From DQ towards DQG, one inequality at a time: PNP⁻ with P1–N at 3.2 Å, (8e, 8o)

The model geometry is linear, with these bond lengths in Å: each P–N 1.58. From there P1–N is set to 3.2 Å, the pieces moving rigidly. H is the Coulomb Hamiltonian of 8 electrons in the 8 natural orbitals of a ¹A₁ CASSCF/def2-SVP solution, with 15 inner orbitals (9 a₁, 3 b₁, 3 b₂) kept full. This finite model is defined by its integrals in double precision, and its lower bounds say nothing about the continuum.

Orbitals (C2v labels; main atomic weights; outer means beyond the valence shells):
1 (a₁): mainly s (σ); N 2s 82%, P2 3p 15%
2 (a₁): σ(P2–N); N 2p 70%, P2 3p 26%
3 (b₁), 4 (b₂): π(P2–N); N 2p 51%, P2 3p 48%
5 (b₁), 6 (b₂): π*(P2–N); P2 3p 49%, N 2p 48%
7 (a₁): σ*(P2–N); P2 3p 40%, N 2p 25%, non-valence 13%
8 (a₁): outer N sσ

The determinant Φ with occupations |22220000⟩ lies at −735.4287 hartree. E is H's lowest singlet eigenvalue, in millihartree (mEh) from there, and −E will be called the correlation energy. Starting from the DQ lower bound, how much does each short violated inequality of type G buy?

Energy bounds are rounded outwards (lower ones down, upper ones up). The gaps and percentages that follow come from the printed numbers.

⟨H⟩ is linear in the one- and two-electron density matrices (the moments), so its minimum under conditions that every state obeys is a lower bound, here certified in interval arithmetic. The minimizing moments are called the optimum. With annihilators a, occupations n = a†a and their total N, ⟨B†B⟩ ≥ 0 for any linear combination B of monomials aa (D), a†a† (Q) or a†a (G). The moments are spin-invariant, and obey the sum rules ⟨X(N − 8)⟩ = ⟨XS_z⟩ = 0 for X = 1 or a†a.

Full CI (492 ¹A₁ functions) gives a state Ψ with the leading weights |22220000⟩ 0.885, |22111100⟩ 0.025, |22022000⟩ 0.023, |22200200⟩ 0.023, |21121010⟩ 0.0085, |21210110⟩ 0.0085 and occupations 1.979, 1.964, 1.905, 1.905, 0.100, 0.100, 0.035, 0.012. Ψ proves E ≤ −174.75 and is numerically exact, so a lower bound's gap to that is its own slack. DQ gives E ≥ −1278.8, a gap of 632% of the correlation energy, and DQG gives E ≥ −190.16 (8.8%, in 0.08 s). Each step below finds a few monomials that expose a violation in the last optimum, imposes the condition on all their combinations (a small block of its matrix), and minimizes again. Progress is given as a share of the way from DQ to DQG. Moments are uncertified, and those of the DQ optimum include the occupations 1.674, 1.595, 1.591, 1.591, 0.409, 0.409, 0.407, 0.324.

Step 1. The optimum violates G on orbitals 3, 4 [π(P2–N)] and 5, 6 [π*(P2–N)]. Take B₁ = a†₆↑a₄↑, B₂ = a†₆↓a₄↓ and B₃ = a†₃↑a₅↑.
rounded mean of | Ψ | DQ
B₁†B₁ = n₄↑(1−n₆↑) = n₄↑ − n₄↑n₆↑ | 0.947 | 0.795
B₂†B₂ = n₄↓(1−n₆↓) = n₄↓ − n₄↓n₆↓ | 0.947 | 0.795
B₃†B₃ = (1−n₃↑)n₅↑ = n₅↑ − n₃↑n₅↑ | 0.044 | 0.204
B₁†B₂ = a†₄↑a₆↑a†₆↓a₄↓ = −a†₄↑a†₆↓a₆↑a₄↓ | 0.014 | 0.003
B₁†B₃ = a†₄↑a₆↑a†₃↑a₅↑ = a†₃↑a†₄↑a₆↑a₅↑ | −0.049 | −0.469
B₂†B₃ = a†₄↓a₆↓a†₃↑a₅↑ = a†₃↑a†₄↓a₆↓a₅↑ | −0.095 | −0.461
For B = B₁ + B₂ + 2B₃, the last column gives ⟨B†B⟩ = 0.795 + 0.795 + 4×0.204 + 2×0.003 − 4×0.469 − 4×0.461 = −1.308, against 1.522 in Ψ. Then E ≥ −1253.8, up by 25.0, and 2.3% of the way.

Step 2. The optimum violates G on orbital 6 [π*(P2–N)]. For B = a†₆↑a₆↓, B†B = (1−n₆↑)n₆↓ = n₆↓ − n₆↑n₆↓ has the mean 0.019 in Ψ, but −0.083 in that optimum. Then E ≥ −1251.8, up by 2.0, and 2.5% of the way.

Step 3. The optimum violates G on orbitals 3, 4 [π(P2–N)] and 5, 6 [π*(P2–N)]. Take B₁ = a†₅↓a₃↓, B₂ = a†₃↑a₅↑ and B₃ = a†₄↓a₆↓.
rounded mean of | Ψ | after step 2
B₁†B₁ = n₃↓(1−n₅↓) = n₃↓ − n₃↓n₅↓ | 0.947 | 0.758
B₂†B₂ = (1−n₃↑)n₅↑ = n₅↑ − n₃↑n₅↑ | 0.044 | 0.242
B₃†B₃ = (1−n₄↓)n₆↓ = n₆↓ − n₄↓n₆↓ | 0.044 | 0.215
B₁†B₂ = a†₃↓a₅↓a†₃↑a₅↑ = a†₃↑a†₃↓a₅↓a₅↑ | −0.157 | −0.441
B₁†B₃ = a†₃↓a₅↓a†₄↓a₆↓ = a†₃↓a†₄↓a₆↓a₅↓ | −0.049 | −0.313
B₂†B₃ = a†₅↑a₃↑a†₄↓a₆↓ = −a†₄↓a†₅↑a₆↓a₃↑ | 0.019 | −0.102
For B = B₁ + B₂ + B₃, the last column gives ⟨B†B⟩ = 0.758 + 0.242 + 0.215 − 2×0.441 − 2×0.313 − 2×0.102 = −0.497, against 0.661 in Ψ. Then E ≥ −1237.6, up by 14.2, and 3.8% of the way.

Step 4. The optimum violates G on orbitals 2 [σ(P2–N)], 4 [π(P2–N)], 6 [π*(P2–N)] and 7 [σ*(P2–N)]. Take B₁ = a†₆↑a₄↑, B₂ = a†₄↓a₆↓ and B₃ = a†₂↑a₇↑.
rounded mean of | Ψ | after step 3
B₁†B₁ = n₄↑(1−n₆↑) = n₄↑ − n₄↑n₆↑ | 0.947 | 0.769
B₂†B₂ = (1−n₄↓)n₆↓ = n₆↓ − n₄↓n₆↓ | 0.044 | 0.229
B₃†B₃ = (1−n₂↑)n₇↑ = n₇↑ − n₂↑n₇↑ | 0.015 | 0.196
B₁†B₂ = a†₄↑a₆↑a†₄↓a₆↓ = a†₄↑a†₄↓a₆↓a₆↑ | −0.157 | −0.417
B₁†B₃ = a†₄↑a₆↑a†₂↑a₇↑ = −a†₂↑a†₄↑a₇↑a₆↑ | −0.038 | −0.396
B₂†B₃ = a†₆↓a₄↓a†₂↑a₇↑ = −a†₂↑a†₆↓a₇↑a₄↓ | 0.015 | −0.029
For B = B₁ + B₂ + B₃, the last column gives ⟨B†B⟩ = 0.769 + 0.229 + 0.196 − 2×0.417 − 2×0.396 − 2×0.029 = −0.490, against 0.646 in Ψ. Then E ≥ −1214.4, up by 23.2, and 5.9% of the way.

Step 5. The optimum violates G on orbitals 1 [mainly s (σ)], 3, 4 [π(P2–N)], 5, 6 [π*(P2–N)] and 8 [outer N sσ]. Take B₁ = a†₆↑a₄↑, B₂ = a†₃↓a₅↓ and B₃ = a†₁↑a₈↑.
rounded mean of | Ψ | after step 4
B₁†B₁ = n₄↑(1−n₆↑) = n₄↑ − n₄↑n₆↑ | 0.947 | 0.768
B₂†B₂ = (1−n₃↓)n₅↓ = n₅↓ − n₃↓n₅↓ | 0.044 | 0.266
B₃†B₃ = (1−n₁↑)n₈↑ = n₈↑ − n₁↑n₈↑ | 0.005 | 0.147
B₁†B₂ = a†₄↑a₆↑a†₃↓a₅↓ = a†₃↓a†₄↑a₆↑a₅↓ | −0.095 | −0.383
B₁†B₃ = a†₄↑a₆↑a†₁↑a₈↑ = −a†₁↑a†₄↑a₈↑a₆↑ | −0.015 | −0.398
B₂†B₃ = a†₅↓a₃↓a†₁↑a₈↑ = −a†₁↑a†₅↓a₈↑a₃↓ | 0.007 | −0.081
For B = B₁ + B₂ + B₃, the last column gives ⟨B†B⟩ = 0.768 + 0.266 + 0.147 − 2×0.383 − 2×0.398 − 2×0.081 = −0.543, against 0.790 in Ψ. Then E ≥ −1178.0, up by 36.4, and 9.3% of the way.

Step 6. The optimum violates G on orbitals 1 [mainly s (σ)], 2 [σ(P2–N)], 4 [π(P2–N)], 6 [π*(P2–N)], 7 [σ*(P2–N)] and 8 [outer N sσ]. Take B₁ = a†₇↑a₂↑, B₂ = a†₄↓a₆↓ and B₃ = a†₁↑a₈↑.
rounded mean of | Ψ | after step 5
B₁†B₁ = n₂↑(1−n₇↑) = n₂↑ − n₂↑n₇↑ | 0.980 | 0.771
B₂†B₂ = (1−n₄↓)n₆↓ = n₆↓ − n₄↓n₆↓ | 0.044 | 0.262
B₃†B₃ = (1−n₁↑)n₈↑ = n₈↑ − n₁↑n₈↑ | 0.005 | 0.147
B₁†B₂ = a†₂↑a₇↑a†₄↓a₆↓ = −a†₂↑a†₄↓a₇↑a₆↓ | −0.058 | −0.355
B₁†B₃ = a†₂↑a₇↑a†₁↑a₈↑ = −a†₁↑a†₂↑a₈↑a₇↑ | −0.017 | −0.402
B₂†B₃ = a†₆↓a₄↓a†₁↑a₈↑ = −a†₁↑a†₆↓a₈↑a₄↓ | 0.007 | −0.164
For B = B₁ + B₂ + B₃, the last column gives ⟨B†B⟩ = 0.771 + 0.262 + 0.147 − 2×0.355 − 2×0.402 − 2×0.164 = −0.662, against 0.893 in Ψ. Then E ≥ −1139.8, up by 38.2, and 13% of the way.

Step 7. The optimum violates G on orbitals 2 [σ(P2–N)], 3 [π(P2–N)], 5 [π*(P2–N)] and 7 [σ*(P2–N)]. Take B₁ = a†₃↑a₂↓ and B₂ = a†₅↑a₇↓.
rounded mean of | Ψ | after step 6
B₁†B₁ = n₂↓(1−n₃↑) = n₂↓ − n₂↓n₃↑ | 0.043 | 0.081
B₂†B₂ = (1−n₅↑)n₇↓ = n₇↓ − n₅↑n₇↓ | 0.012 | −0.004
B₁†B₂ = a†₂↓a₃↑a†₅↑a₇↓ = a†₂↓a†₅↑a₇↓a₃↑ | −0.015 | 0.171
The last column's −0.004 for B₂ is already impossible, and the cross term makes it worse. For B = B₁ − B₂, ⟨B†B⟩ = 0.081 − 0.004 − 2×0.171 = −0.265, against 0.085 in Ψ. Then E ≥ −1124.9, up by 14.9, and 14% of the way.

Step 8. The optimum violates G on orbitals 3, 4 [π(P2–N)] and 5, 6 [π*(P2–N)]. Take B₁ = a†₅↑a₄↓ and B₂ = a†₃↑a₆↓.
rounded mean of | Ψ | after step 7
B₁†B₁ = n₄↓(1−n₅↑) = n₄↓ − n₄↓n₅↑ | 0.915 | 0.534
B₂†B₂ = (1−n₃↑)n₆↓ = n₆↓ − n₃↑n₆↓ | 0.013 | 0.089
B₁†B₂ = a†₄↓a₅↑a†₃↑a₆↓ = −a†₃↑a†₄↓a₆↓a₅↑ | 0.095 | 0.380
In the last column the cross term's size exceeds the Cauchy–Schwarz limit √(0.534×0.089) = 0.218. For B = B₁ − 2B₂, ⟨B†B⟩ = 0.534 + 4×0.089 − 4×0.380 = −0.630, against 0.587 in Ψ. Then E ≥ −1114.2, up by 10.7, and 15% of the way.

Step 9. The optimum violates G on orbitals 2 [σ(P2–N)], 3, 4 [π(P2–N)], 5, 6 [π*(P2–N)] and 7 [σ*(P2–N)]. Take B₁ = a†₅↓a₃↓, B₂ = a†₄↑a₆↑ and B₃ = a†₂↑a₇↑.
rounded mean of | Ψ | after step 8
B₁†B₁ = n₃↓(1−n₅↓) = n₃↓ − n₃↓n₅↓ | 0.947 | 0.769
B₂†B₂ = (1−n₄↑)n₆↑ = n₆↑ − n₄↑n₆↑ | 0.044 | 0.246
B₃†B₃ = (1−n₂↑)n₇↑ = n₇↑ − n₂↑n₇↑ | 0.015 | 0.194
B₁†B₂ = a†₃↓a₅↓a†₄↑a₆↑ = a†₃↓a†₄↑a₆↑a₅↓ | −0.095 | −0.335
B₁†B₃ = a†₃↓a₅↓a†₂↑a₇↑ = −a†₂↑a†₃↓a₇↑a₅↓ | −0.058 | −0.345
B₂†B₃ = a†₆↑a₄↑a†₂↑a₇↑ = −a†₂↑a†₆↑a₇↑a₄↑ | 0.021 | −0.161
For B = B₁ + B₂ + B₃, the last column gives ⟨B†B⟩ = 0.769 + 0.246 + 0.194 − 2×0.335 − 2×0.345 − 2×0.161 = −0.473, against 0.742 in Ψ. Then E ≥ −1083.2, up by 31.0, and 18% of the way.

Step 10. The optimum violates G on orbitals 1 [mainly s (σ)], 2 [σ(P2–N)], 3 [π(P2–N)], 5 [π*(P2–N)], 7 [σ*(P2–N)] and 8 [outer N sσ]. Take B₁ = a†₅↓a₃↓, B₂ = a†₂↓a₇↓ and B₃ = a†₁↑a₈↑.
rounded mean of | Ψ | after step 9
B₁†B₁ = n₃↓(1−n₅↓) = n₃↓ − n₃↓n₅↓ | 0.947 | 0.758
B₂†B₂ = (1−n₂↓)n₇↓ = n₇↓ − n₂↓n₇↓ | 0.015 | 0.187
B₃†B₃ = (1−n₁↑)n₈↑ = n₈↑ − n₁↑n₈↑ | 0.005 | 0.151
B₁†B₂ = a†₃↓a₅↓a†₂↓a₇↓ = −a†₂↓a†₃↓a₇↓a₅↓ | −0.038 | −0.347
B₁†B₃ = a†₃↓a₅↓a†₁↑a₈↑ = −a†₁↑a†₃↓a₈↑a₅↓ | −0.031 | −0.387
B₂†B₃ = a†₇↓a₂↓a†₁↑a₈↑ = −a†₁↑a†₇↓a₈↑a₂↓ | 0.005 | −0.041
For B = B₁ + B₂ + B₃, the last column gives ⟨B†B⟩ = 0.758 + 0.187 + 0.151 − 2×0.347 − 2×0.387 − 2×0.041 = −0.454, against 0.839 in Ψ. Then E ≥ −1064.8, up by 18.4, and 20% of the way.

Some later steps, taken in the same way:
step | type | the block's lowest eigenvalue | E ≥ | of the way | gap over −E
15 | G | −0.075 | −1004.0 | 25% | 475%
20 | G | −0.030 | −997.9 | 26% | 471%
30 | G | −0.029 | −989.5 | 27% | 466%
40 | G | −0.026 | −981.2 | 27% | 461%

At step 10, withdrawing the block of step 1, 2, 3, 4, 5, 6, 7, 8, 9 or 10 would cost under 0.1, under 0.1, 71.0, 84.3, 64.5, 68.1, 39.1, 10.6, 20.7 or 18.4 mEh. After step 40, the whole matrix still has an eigenvalue of −1.8 in G.